Charge transfer with three strictly correlated electrons on 8 sites of a simple cubic lattice

A finite lattice model has three electrons, at most one per site. The sites are A (1,1,0), B (0,0,1), C (1,0,1), D (5,0,0), E (6,0,0), F (6,1,0), G (7,1,0), H (6,1,1). The Coulomb pair energy 120/r is rounded to w = 120, 85, 69, 54, 29, 24, 24, 23, 20, 20, 19, 17 at squared distances r² = 1, 2, 3, 5, 17, 25, 26, 27, 36, 37, 38, 51. For 0 ≤ x ≤ 0.6 the mean occupations are ρ = A x, B 0.4, C 0.1 + x, D 0.7 − x, E 0.6 − x, F 0.4, G 0.3, H 0.5. A plan is a mixture of configurations (lists of occupied sites) with these means, and V(x) is the least mean repulsion of any plan.

The pair energies are
   B   C  D   E   F   G   H
A 69  85 29  24  24  20  24
B    120 24  20  19  17  20
C        29  24  23  19  24
D           120  85  54  69
E               120  85  85
F                   120 120
G                        85

Lower bounds. For a potential u on the sites, let c be the least of repulsion minus summed u over the 56 configurations. Averaging over a plan gives V(x) ≥ c + Σ u_i ρ_i(x), a line of slope u_A + u_C − u_D − u_E. Each u below is optimal at the stated x, and a configuration that attains c is in brackets.
1. At x = 0, u = (8, 0, 8, 149, 180, 163, 114, 129) has c = 133 − 317 = −184 (AEH) and Σuρ = 377 − 313x, so V ≥ 193 − 313x.
2. At x = 0.6, u = (11, 41, 61, 0, 11, 25, 6, 26) has c = 112 − 77 = 35 (ABF) and Σuρ = 53.9 + 61x, so V ≥ 88.9 + 61x.
3. Lines 1 and 2 cross at x ≈ 0.28, where u = (8, 0, 8, 24, 50, 79, 45, 50) has c = 112 − 87 = 25 (ABF) and Σuρ = 117.7 − 58x, so V ≥ 142.7 − 58x.
4. Lines 1 and 3 cross at x ≈ 0.20, where u = (8, 0, 8, 88, 119, 153, 114, 119) has c = 133 − 246 = −113 (AEH) and Σuρ = 288.7 − 191x, so V ≥ 175.7 − 191x.
5. Lines 2 and 3 cross at x ≈ 0.45, where u = (20, 0, 20, 9, 20, 34, 15, 35) has c = 112 − 54 = 58 (ABF) and Σuρ = 55.9 + 11x, so V ≥ 113.9 + 11x.
6. Lines 1 and 4 cross at x ≈ 0.14, where u = (8, 0, 8, 139, 170, 153, 114, 119) has c = 133 − 297 = −164 (AEH) and Σuρ = 355 − 293x, so V ≥ 191 − 293x.
7. Lines 3 and 4 cross at x ≈ 0.25, where u = (8, 0, 8, 88, 114, 143, 109, 114) has c = 133 − 236 = −103 (AEH) and Σuρ = 277.7 − 186x, so V ≥ 174.7 − 186x.
8. Lines 3 and 5 cross at x ≈ 0.42, where u = (9, 0, 9, 25, 36, 66, 31, 51) has c = 112 − 75 = 37 (ABF) and Σuρ = 101.2 − 43x, so V ≥ 138.2 − 43x.

Upper bounds. At both ends, and wherever the highest line changes, a plan attains it:
x = 0: 0.2 BDF + 0.2 DEH + 0.2 DGH + 0.1 BEF + 0.1 BEH + 0.1 CEF + 0.1 DEG costs 0.2·128 + 0.2·274 + 0.2·208 + 0.1·159 + 0.1·125 + 0.1·167 + 0.1·259 = 193.
Lines 1 and 6, x = 2/20 = 0.1: 0.3 BDF + 0.2 DGH + 0.1 AEH + 0.1 BEH + 0.1 CEF + 0.1 CEH + 0.1 DEG costs 0.3·128 + 0.2·208 + 0.1·133 + 0.1·125 + 0.1·167 + 0.1·133 + 0.1·259 = 161.7.
Lines 6 and 4, x = 15.3/102 = 0.15: 0.35 BDF + 0.2 DGH + 0.15 AEH + 0.1 CEG + 0.1 CEH + 0.05 BEH + 0.05 CEF costs 0.35·128 + 0.2·208 + 0.15·133 + 0.1·128 + 0.1·133 + 0.05·125 + 0.05·167 = 147.05.
Lines 4 and 7, x = 1/5 = 0.2: 0.4 BDF + 0.2 AEH + 0.1 CEG + 0.1 CEH + 0.1 CGH + 0.1 DGH costs 0.4·128 + 0.2·133 + 0.1·128 + 0.1·133 + 0.1·128 + 0.1·208 = 137.5.
Lines 7 and 3, x = 32/128 = 0.25: 0.4 BDF + 0.25 AEH + 0.2 CGH + 0.05 CDG + 0.05 CEG + 0.05 CEH costs 0.4·128 + 0.25·133 + 0.2·128 + 0.05·102 + 0.05·128 + 0.05·133 = 128.2.
Lines 3 and 8, x = 4.5/15 = 0.3: 0.3 BDF + 0.2 AEH + 0.2 CGH + 0.1 ABF + 0.1 CDG + 0.1 CEH costs 0.3·128 + 0.2·133 + 0.2·128 + 0.1·112 + 0.1·102 + 0.1·133 = 125.3.
Lines 8 and 5, x = 24.3/54 = 0.45: 0.4 ABF + 0.2 CGH + 0.15 CDH + 0.1 CDG + 0.1 CEH + 0.05 AEH costs 0.4·112 + 0.2·128 + 0.15·122 + 0.1·102 + 0.1·133 + 0.05·133 = 118.85.
Lines 5 and 2, x = 25/50 = 0.5: 0.3 ABF + 0.2 CGH + 0.1 ABH + 0.1 ACF + 0.1 CDG + 0.1 CDH + 0.1 CEH costs 0.3·112 + 0.2·128 + 0.1·113 + 0.1·132 + 0.1·102 + 0.1·122 + 0.1·133 = 119.4.
x = 0.6: 0.3 ABH + 0.3 ACF + 0.2 CGH + 0.1 BCF + 0.1 CDG costs 0.3·113 + 0.3·132 + 0.2·128 + 0.1·162 + 0.1·102 = 125.5.
Mixing neighbouring plans attains it in between, so V is exact throughout. Its greatest sag below its end-to-end chord is 36.68, and relative to that the largest gap was 56% with 2 lines, 18% with 3, 6.5% with 4 and 4.8% with 5 to 7.

At a kink two potentials are optimal, so their difference stops a combination of counts n from fluctuating:
x | slope | in every optimal plan
0.1 | −313 → −293 | n(ABCG) = 1
0.15 | −293 → −191 | n(DE) = 1
0.2 | −191 → −186 | 2n(F) + n(EGH) = 2
0.25 | −186 → −58 | n(ABC) = 1
0.3 | −58 → −43 | 15n(EG) + 14n(F) + n(B) = 15, and also n(BEG) = 1
0.45 | −43 → 11 | 27n(AC) + 16n(B) − 16n(F) = 27, and also n(AC) = 1
0.5 | 11 → 61 | n(BC) = 1
For any bias b between −186 and −58, V(x) − bx is least at x = 0.25.